From density inequalities to an energy bound: U⁶¹⁺

U⁶¹⁺ (gallium-like uranium) has 31 electrons and a fixed nucleus, with H = Σᵢ(−½∇ᵢ² − 92/rᵢ) + W (continuum, nonrelativistic, atomic units), where W sums 1/rᵢⱼ over 465 pairs. A state with density ρ has kinetic energy T ≥ K∫ρ^(5/3) with K = 2.235 (Lieb–Thirring, with Frank, Hundertmark, Jex and Nam's constant), and ⟨W⟩ ≥ D(ρ) − C∫ρ^(4/3) with C = 1.68 (Lieb–Oxford), where D is the Hartree energy. Use them to bound U⁶¹⁺'s lowest energy E.

Bounds are rounded outwards (lower ones down, upper ones up). Gaps and percentages come from the printed numbers.

The Hartree–Fock determinant [Ar] 3d¹⁰ 4s² 4p ²P° gives E ≤ −22551. It has T = 22551 against K∫ρ^(5/3) = 16691, and a repulsion 290 below its Hartree energy against the allowance C∫ρ^(4/3) = 627 (ρ spherically averaged). So Lieb–Thirring gives away 5860, or 26% of T, and Lieb–Oxford 337.

Without W, Lieb–Thirring gives E ≥ −1.471 × 92² × 31^(1/3) ≥ −39112, where the exact shells give −92²(2/2 + 8/8 + 18/18 + 3/32) ≥ −26186. To keep W, use D(ρ) ≥ ∫Vρ − D(σ), which drops D(ρ − σ) ≥ 0. Here σ is a sum of Gaussians of charges q and radii a, with the potential V = Σq erf(r/a)/r. Then E ≥ 31μ − D(σ) + ∫min[Kρ^(5/3) − Cρ^(4/3) − (92/r − V + μ)ρ], minimized over ρ at each point. With (q, a) = (0.32, 0.0028), (2, 0.013), (7.7, 0.041), (21, 0.11) and μ = −230, E ≥ −34763. That is still 8577 below the bare shells.

Instead, apply Lieb–Thirring only to a share ε of T, just to tame the concave term, and keep the rest exact. As f(ρ) = εKρ^(5/3) − Cρ^(4/3) ≥ −C²ρ/(4εK), that costs about εT + 31C²/(4εK) = 22551ε + 9.79/ε, which suggests ε ≈ 0.021. The full bound is best at ε = 0.021, which leaves 31 electrons in h = −0.4895∇² − 92/r + V − C²/(0.084K), a shift of about 15.0. Then (q, a) = (1.3, 0.0095), (6, 0.039), (19.6, 0.12), (4, 0.24) gives D(σ) ≤ 3718.3 (the unrounded sum of self-energies near 71.0, 368, 1277, 26.6 and cross terms near 219, 239, 24.4, 1052, 111, 330) and, per electron, the lower bounds 1s² −3884.4, 2s² −789.7, 2p⁶ −768.1, 3s² −299.4, 3p⁶ −289.5, 3d¹⁰ −271.8, 4s² −161.1, 4p −156.7, so E ≥ −19489.5 − 3718.3 ≥ −23208.

A better line under f is a tangent to its convex envelope g, taken at the local value of σ: f(ρ) ≥ g(σ) + g′(σ)(ρ − σ). For ε = 0.027, g = f above ρ = (C/(2εK))³ = 2697, where the determinant has about 8.4 electrons. Now h = −0.4865∇² − 92/r + V + g′(σ), with (q, a) = (0.16, 0.0049), (1.2, 0.011), (6, 0.04), (19.8, 0.12), (3.8, 0.25). The tables give its terms at a few radii (adding V's parts as rounded), and then its filled levels beside the unscreened ones.

r | σ | V | g′(σ)
0.01 | 92500 | 16 + 96 + 166 + 186 + 17 = 481 | 104
0.02 | 21100 | 8 + 59 + 156 + 184 + 17 = 424 | 14.9
0.05 | 5300 | 3 + 24 + 111 + 176 + 17 = 331 | −8.48
0.1 | 1100 | 2 + 12 + 60 + 151 + 16 = 241 | −11.7
0.2 | 151 | 0.8 + 6.0 + 30.0 + 97.2 + 14.1 = 148.1 | −11.7
0.5 | 0.8 | 0.3 + 2.4 + 12.0 + 39.6 + 7.6 = 61.9 | −11.7

subshell | electrons | −92²/(1.946n²) | determinant's orbital energy | level ≥
1s | 2 | −4349 | −3851 | −3818.5
2s | 2 | −1087 | −783 | −782.6
2p | 6 | −1087 | −762 | −764.0
3s | 2 | −483 | −291 | −295.8
3p | 6 | −483 | −281 | −286.7
3d | 10 | −483 | −263 | −269.9
4s | 2 | −272 | −147 | −157.9
4p | 1 | −272 | −143 | −153.8

With D(σ) ≤ 3723.6 (the unrounded sum of self-energies near 2.08, 52.2, 359, 1303, 23.0 and cross terms near 18.0, 26.9, 29.8, 2.74, 196, 222, 20.6, 1060, 102, 306) and ∫[σg′(σ) − g(σ)] ≤ 130.7, E ≥ −19266.6 − 3723.6 − 130.7 ≥ −23121. Other shares, with σ refitted, give:

ε | constant shift: E ≥ | tangent: E ≥ | gain
0.007 | −23818 | −23818 | none
0.01 | −23467 | −23461 | 6
0.05 | −23631 | −23207 | 424
0.1 | −24835 | −23510 | 1325

Evaluating each step in the determinant splits the gap (uncertified):

step | constant, ε = 0.021 | tangent, ε = 0.027
Lieb–Oxford | 337.0 | 337.0
Lieb–Thirring on εT | 123.1 | 158.2
replacing f by a line | 189.8 | 69.7
D(ρ − σ) | 0.7 | 0.4
the rest (orbital relaxation, mesh and rounding) | 6.4 | 4.7

The pointwise, constant and tangent bounds miss the determinant by 54%, 2.9% and 2.5% of its energy. In the last, Lieb–Oxford causes 59% of the gap. The bound −23121 closes 84% of the bare shells' gap. Onsager's smearing, which needs no share of T, gives the best bound, E ≥ −22823. The pointwise, constant and tangent bounds took 0.7, 1 and 7 seconds, but the constant one started from the σ of Onsager's bound, which took 5.